Random isotopes in a harmonic square-kagome lattice: the zero-point energy

Atoms of mass 1 on the infinite square-kagome lattice (a square array of squares of A sites, whose facing sides form triangles with a shared tip B) have one displacement x each. An A site (2/3 of all) has 2 square bonds and 2 tip bonds, and a B site has 4 tip bonds. A bond costs ½K(x_i − x_j)², with K = 2 (square) and 1 (tip). Independently, with probability 1/2, each B atom has its mass multiplied by 4.
Bound the quantum ground-state energy per atom, e, with ħ = 1.

Bounds and ranges, including those in percent, are rounded outwards (lower ends down, upper ends up). Gaps and other percentages come from the printed bounds.

Let ξ = 1 or 1/4 be the factor on a B atom's inverse mass, so that ξ_k = ⟨ξᵏ⟩ = 5/8, 17/32, 65/128, 257/512. With D the force-constant matrix in mass-weighted coordinates, e = ½ tr √D per atom. This is 1.0901809 to 1.0902128 if every ξ = 1, and 0.9336414 to 0.9336730 if every ξ = 1/4. It is jointly concave in the ξ's and, as a trace norm, jointly convex in their square roots. By Jensen's inequality, the uniform crystal with ξ = 5/8 gives e ≤ 1.023836, and that with ξ = 9/16 = ⟨√ξ⟩² gives e ≥ 1.011058. With Φ the force constants, D has the spectrum of D′ = √Φ M⁻¹ √Φ, which is linear in the ξ's. Raising one ξ lowers D′^(−1/2), and with it the slope of e in any other, so e is also concave in the probability. Two pure domains thus give e ≥ 1/2 × 1.0901809 + 1/2 × 0.9336414 ≥ 1.011911.

At most μ₀ = 1 mode per atom can have ω > 0. The moments μ_k = tr Dᵏ per atom are sums over closed walks on the atoms. Staying has the weight 6/m on A and 4/m on B, and stepping along a bond −K/m. Using one B atom j times brings a factor ξ_j:
μ₁ = 4 + (4/3)ξ₁ = 29/6
μ₂ = 88/3 + (8/3)ξ₁ + (16/3)ξ₂ = 203/6
μ₃ = 240 + 16ξ₁ + 16ξ₂ + (64/3)ξ₃ = 808/3
μ₄ = 6304/3 + (320/3)ξ₁ + 96ξ₂ + (8/3)ξ₁² + (256/3)ξ₃ + (256/3)ξ₄ = 55349/24

Now 2e sums ω over the modes, and μ_k sums ω²ᵏ. By Hölder's inequality, e ≤ ½√(μ₀μ₁) ≤ 1.0993 and e ≥ ½√(μ₁³/μ₂) ≥ 0.9134. Polynomials that are nonnegative for ω ≥ 0 and have no odd power beyond ω, summed over the modes, do better:
(ω − 1.5)²(ω − 3)²(ω² + 9ω + 24.75) = ω⁶ − 27ω⁴ + 379.6875ω² − 820.125ω + 501.1875 ≥ 0, so 1640.25e ≤ 501.1875μ₀ + 379.6875μ₁ − 27μ₂ + μ₃, or e ≤ 1.0317.
ω(ω − 2)²(ω − 3)²(31ω³ + 310ω² + 1111ω + 1500) = 31ω⁸ − 842ω⁶ + 8623ω⁴ − 50004ω² + 54000ω ≥ 0, so 108000e ≥ 50004μ₁ − 8623μ₂ + 842μ₃ − 31μ₄, or e ≥ 0.9743.

Such polynomials with n double roots need the moments up to μ_2n, and the best roots are Gauss nodes. The moments are exact, from an expansion in the fluctuations of ξ with the listed number of terms.
n | μ_2n/μ_(2n−1) | terms | e ≥ | e ≤ | gap/upper bound | seconds from n − 1 to n
2 | 8.56 | 58 | 0.9744 | 1.0304 | 5.4% | 0.002
3 | 9.31 | 156 | 0.9973 | 1.0176 | 2.0% | 0.003
4 | 9.68 | 412 | 1.0053 | 1.0143 | 0.89% | 0.005
5 | 9.86 | 1034 | 1.0083 | 1.0132 | 0.48% | 0.004
6 | 9.94 | 2610 | 1.00990 | 1.01272 | 0.28% | 0.01
8 | 9.99 | 14918 | 1.01107 | 1.01231 | 0.12% | 0.04
10 | 10.0 | 81906 | 1.01152 | 1.01217 | 0.064% | 0.3
12 | 10.0 | 435180 | 1.01172 | 1.01211 | 0.039% | 2
14 | 10.0 | 2272740 | 1.011834 | 1.012072 | 0.024% | 14
The moments haven't caught up with the lower bound from uniform crystals, and 1.011911 ≤ e ≤ 1.012072.

The random mixture lies at most 0.016% above two pure domains. At other probabilities, with n = 13 or the domains for the lower bound:
probability | μ₁ | μ₂ | e ≥ | e ≤ | excess over domains
0.1 | 157/30 | 1099/30 | 1.074526 (domains) | 1.074633 | at most 0.0099%
0.25 | 61/12 | 427/12 | 1.051046 (domains) | 1.051191 | at most 0.014%
0.75 | 55/12 | 385/12 | 0.972776 (domains) | 0.972936 | at most 0.017%
0.9 | 133/30 | 931/30 | 0.949295 (domains) | 0.949424 | at most 0.014%